The third electron miniband of a GaAs/AlGaAs superlattice with six layers in 31.2 nm

At zero in-plane momentum, an electron's envelope u(z) has H = −(d/dz) p (d/dz) + V, with p = (38.1/m) meV nm² for a relative mass m. These model layers repeat without end:

layer | material | d (nm) | V (meV) | m
1 | Al0.2Ga0.8As | 2.5 | 165 | 0.084
2 | GaAs | 8 | 0 | 0.067
3 | Al0.2Ga0.8As | 3.5 | 165 | 0.084
4 | GaAs | 10 | 0 | 0.067
5 | Al0.2Ga0.8As | 1.2 | 165 | 0.084
6 | GaAs | 6 | 0 | 0.067

Enclose miniband 3 for all Bloch vectors, in meV.

All bounds are rounded outwards (lower ones down, upper ones up). Widths, gaps and percentages come from the printed bounds.

A free (Neumann) cut lets u jump, so it can only lower the levels. A hard (Dirichlet) one forces u = 0, and can only raise them. Neither leaves any dependence on the Bloch vector. Cutting all six interfaces leaves boxes with levels V + p(jπ/d)², from j = 0 if free and j = 1 if hard. Here p ≈ 453.6, 568.7, 453.6, 568.7, 453.6, 568.7 and pπ²/d² ≈ 716, 87.7, 365, 56.1, 3109, 156. Rounded outwards, the free levels start 0, 0, 0, 56 and the hard ones 57, 88, 156, 225.

Cutting through the middles of layers 1, 3 and 5 leaves three wells.

between layers | lowest free levels ≥ | lowest hard levels ≤
1 and 3 | 29.2, 117.6 | 46.9, 188.7
3 and 5 | 18.1, 84.4 | 36.9, 147.7
5 and 1 | 30.1, 159.3 | 87.1, 351.6

Sorted, these put miniband 3 in [30.1, 87.1] and miniband 4 above 84.4, which doesn't separate them.

Each level is certified by a count. A layer's solution with end values u and w gives ⟨H − E⟩ = a(u² + w²) − 2buw, where q = √(|E − V|/p), a = pq cot qd and b = pq/sin qd (hyperbolic if E < V). Adding these forms gives an exact Schur complement, a cyclic matrix in which neighbouring interfaces couple by −b (the last by +b if u is antiperiodic). So the levels below E number Σ ⌊qd/π⌋, over layers with E > V, plus that matrix's negative pivots (Wittrick–Williams).

By Floquet theory the bottom of miniband 3 is the third periodic level. At E = 53.7, with p and q unrounded in the later columns:

layer | E − V | q | qd | a | b
1 | −111.3 | 0.4954 | 1.238 | 265.90 | 142.19
2 | 53.7 | 0.3073 | 2.458 | −214.69 | 276.82
3 | −111.3 | 0.4954 | 1.734 | 239.15 | 81.92
4 | 53.7 | 0.3073 | 3.073 | −2543.49 | 2549.49
5 | −111.3 | 0.4954 | 0.594 | 421.48 | 356.60
6 | 53.7 | 0.3073 | 1.844 | −48.93 | 181.47

From the interface before layer 1, the diagonal is 216.97, 51.21, 24.46, −2304.34, −2122.01, 372.55 and the corner entry −181.47. These rounded entries have pivots 217, −42.0, 1850, −2308, 694, 1.1, of the same signs as the exact ones, so the count is 0 + 2 = 2 and the bottom is above 53.7.

The top of miniband 3 is the third antiperiodic level. At E = 57.7:

layer | E − V | q | qd | a | b
1 | −107.3 | 0.4864 | 1.216 | 263.11 | 143.39
2 | 57.7 | 0.3185 | 2.548 | −268.63 | 323.99
3 | −107.3 | 0.4864 | 1.702 | 235.77 | 83.18
4 | 57.7 | 0.3185 | 3.185 | 4133.07 | −4137.03
5 | −107.3 | 0.4864 | 0.584 | 419.95 | 357.34
6 | 57.7 | 0.3185 | 1.911 | −64.17 | 192.17

From the interface before layer 1, the diagonal is 198.94, −5.52, −32.86, 4368.84, 4553.02, 355.78 and the corner entry 192.17. These rounded entries have pivots 199, −109, 931, 4361, 629, −1.7, of the same signs as the exact ones, so the count is 1 + 2 = 3 and the top is below 57.7.

Bisecting on the same count gives the levels for each choice of cut:

cut at | bottom ≥ | top ≤ | excess over the last row's width | time
every interface | 0 | 156 | 3921% | –
every barrier | 30.1 | 87.1 | 1369% | 0.2 s
middle of layer 1 only | 46.9 | 61.3 | 271% | 42 ms on average
middle of layer 2 only | 38.0 | 106.5 | 1665% | –
middle of layer 3 only | 53.62 | 57.65 | 3.9% | –
middle of layer 4 only | 37.2 | 103.8 | 1616% | –
middle of layer 5 only | 42.6 | 72.3 | 665% | –
middle of layer 6 only | 53.4 | 101.1 | 1129% | –
no cut | 53.75 | 57.63 | – | 39 ms

The free cut in layer 5 loses about 11 at the bottom. Adding γu² just after it and subtracting γu² just before it changes nothing in the uncut crystal, but makes the bound 49.92 at γ = 110, 53.74 at γ = 210 and 43.96 at γ = 430 meV nm. These γ are chosen from the uncut crystal's edge state, as about half, once and twice its p(du/dz)/u ≈ 213 there.

With no cut, the bottom is also at most 53.76 and the top at least 57.62, so the width lies in [3.86, 3.88]. Miniband 2 ends in [37.13, 37.14], so the gap below lies in [16.61, 16.63]. Miniband 4 starts in [106.48, 106.49], so the gap above lies in [48.85, 48.87].